24 free fermions in a floor plan of eleven rectangles

· A B C D
E F · · ·
G H I · ·
J K · · ·

The lettered columns are 1, 2, 3, 2 and 1 wide, and the rows, from the top, 1, 1, 1 and 2 high. Spinless fermions fill the lowest 24 levels λₙ of the continuum −∇² in their union, which has hard walls. Bound each level and the total energy. Do these levels obey Pólya's conjecture?

Bounds are rounded outwards (lower ones down, upper ones up), and the levels' ratios to Pólya's bound are rounded down. Gaps and percentages come from the printed bounds.

With area 23, the Li–Yau bound on the sum is 2π×24²/23 ≥ 157.3. Cutting the region into rectangles, and freeing each side that isn't entirely wall, lowers every level. A rectangle's levels are π² times the sum of (half-waves/length)² along x and y:

piece | size | hard on | levels/π²
A | 2×1 | left, top | (1/4)² + (1/2)² = 5/16; (3/4)² + (1/2)² = 13/16; too high: (5/4)² + (1/2)² = 29/16
BCD | 6×1 | right, bottom, top | (1/12)² + 1 = 145/144; (1/4)² + 1 = 17/16; (5/12)² + 1 = 169/144; (7/12)² + 1 = 193/144; too high: (3/4)² + 1 = 25/16
EFGHJK | 3×4 | left, bottom | (1/6)² + (1/8)² = 25/576; (1/6)² + (3/8)² = 97/576; (1/2)² + (1/8)² = 17/64; (1/2)² + (3/8)² = 25/64; (1/6)² + (5/8)² = 241/576; (1/2)² + (5/8)² = 41/64; (5/6)² + (1/8)² = 409/576; (1/6)² + (7/8)² = 457/576; (5/6)² + (3/8)² = 481/576; (1/2)² + (7/8)² = 65/64; (5/6)² + (5/8)² = 625/576; (1/6)² + (9/8)² = 745/576; (7/6)² + (1/8)² = 793/576; (5/6)² + (7/8)² = 841/576; (7/6)² + (3/8)² = 865/576; (1/2)² + (9/8)² = 97/64; too high: (7/6)² + (5/8)² = 1009/576
I | 3×1 | right, bottom, top | (1/6)² + 1 = 37/36; (1/2)² + 1 = 5/4; too high: (5/6)² + 1 = 61/36

Hard partitions raise every level:

piece | size | levels/π²
ABCD | 8×1 | (1/8)² + 1 = 65/64; (1/4)² + 1 = 17/16; (3/8)² + 1 = 73/64; (1/2)² + 1 = 5/4; (5/8)² + 1 = 89/64; (3/4)² + 1 = 25/16; (7/8)² + 1 = 113/64; 1 + 1 = 2; too high: (9/8)² + 1 = 145/64
EFGHJK | 3×4 | (1/3)² + (1/4)² = 25/144; (1/3)² + (1/2)² = 13/36; (2/3)² + (1/4)² = 73/144; (1/3)² + (3/4)² = 97/144; (2/3)² + (1/2)² = 25/36; (2/3)² + (3/4)² = 145/144; 1 + (1/4)² = 17/16; (1/3)² + 1 = 10/9; 1 + (1/2)² = 5/4; (2/3)² + 1 = 13/9; 1 + (3/4)² = 25/16; (1/3)² + (5/4)² = 241/144; (4/3)² + (1/4)² = 265/144; 1 + 1 = 2; too high: (2/3)² + (5/4)² = 289/144
I | 3×1 | (1/3)² + 1 = 10/9; (2/3)² + 1 = 13/9; 1 + 1 = 2; too high: (4/3)² + 1 = 25/9

Crouzeix–Raviart levels μₙ on triangles of diameter at most h give 1/λₙ ≤ 1/μₙ + (0.1893h)² (Liu). This proves λ₂₈ ≥ 20.6, which lets the Lehmann–Goerisch method turn 27 piecewise polynomial Ritz functions into lower bounds. Level by level, there are four lower bounds and two upper ones:

n | ≥ cut | ≥ enclosing 9×5 box | ≥ Liu | ≥ Lehmann | ≤ Ritz | ≤ partitioned
1 | 0.42 | 0.51 | 1.54 | 1.5507 | 1.5508 | 1.72
2 | 1.66 | 0.88 | 2.99 | 3.0127 | 3.0128 | 3.57
3 | 2.62 | 1.49 | 4.60 | 4.6388 | 4.6389 | 5.01
4 | 3.08 | 1.70 | 4.91 | 4.9563 | 4.9564 | 6.65
5 | 3.85 | 2.06 | 6.48 | 6.5434 | 6.5436 | 6.86
6 | 4.12 | 2.34 | 7.29 | 7.3712 | 7.3714 | 9.94
7 | 6.32 | 2.67 | 9.13 | 9.2794 | 9.2796 | 10.03
8 | 7.00 | 3.44 | 9.46 | 9.5950 | 9.5951 | 10.49
9 | 7.83 | 3.52 | 9.89 | 10.0098 | 10.0099 | 10.49
10 | 8.01 | 3.67 | 10.18 | 10.3146 | 10.3148 | 10.97
11 | 8.24 | 4.04 | 10.73 | 10.8459 | 10.8461 | 10.97
12 | 9.93 | 4.62 | 10.85 | 10.9799 | 10.9800 | 11.26
13 | 10.02 | 4.64 | 11.43 | 11.5852 | 11.5854 | 12.34
14 | 10.14 | 4.78 | 11.76 | 11.9129 | 11.9131 | 12.34
15 | 10.48 | 5.50 | 12.10 | 12.2589 | 12.2591 | 13.73
16 | 10.70 | 5.96 | 12.99 | 13.1694 | 13.1697 | 14.26
17 | 11.58 | 6.36 | 13.64 | 13.8250 | 13.8253 | 14.26
18 | 12.33 | 6.43 | 14.10 | 14.3107 | 14.3110 | 15.43
19 | 12.76 | 6.59 | 14.99 | 15.2372 | 15.2376 | 15.43
20 | 13.22 | 6.80 | 15.55 | 15.8291 | 15.8299 | 16.52
21 | 13.58 | 7.41 | 15.95 | 16.2303 | 16.2311 | 17.43
22 | 14.41 | 7.54 | 16.13 | 16.3961 | 16.3971 | 18.17
23 | 14.82 | 7.93 | 17.69 | 18.0144 | 18.0178 | 19.74
24 | 14.95 | 8.19 | 18.34 | 18.6659 | 18.6686 | 19.74

Below, bracketing sums the cut and partitioned columns, and the finer Liu row and the last row sum theirs. The other rows are separate runs. Rows with a polynomial degree use Lehmann–Goerisch and Ritz, on meshes that are plain or graded towards the re-entrant corners. Liu's totals are compared with the last upper bound.

method | size | total ≥ | total ≤ | gap/upper | time
bracketing | 4 and 3 pieces | 212 | 288 | 26% | –
Liu, h = 0.56 | 526 edges | 219.0 | – | 18% | 70 ms
Liu, h = 0.14 | 8872 edges | 262.7 | – | 1.4% | 2.0 s
degree 2 | 151 functions | no bound, as Ritz value 27 is 24.20 | 287.2 | – | 20 ms
degree 3 | 367 functions | 254 | 269 | 5.6% | 60 ms
degree 3, graded | 829 functions | 260.4 | 267.5 | 2.7% | 0.1 s
degree 5, graded | 3701 functions | 266.532 | 266.546 | 0.0053% | 0.6 s

Pólya's λₙ ≥ 4πn/23 holds for all 24: in order, the levels are at least 2.83, 2.75, 2.83, 2.26, 2.39, 2.24, 2.42, 2.19, 2.03, 1.88, 1.80, 1.67, 1.63, 1.55, 1.49, 1.50, 1.48, 1.45, 1.46, 1.44, 1.41, 1.36, 1.43, 1.42 times as high. Summed, it would give 163.9, or 61% of the last upper bound.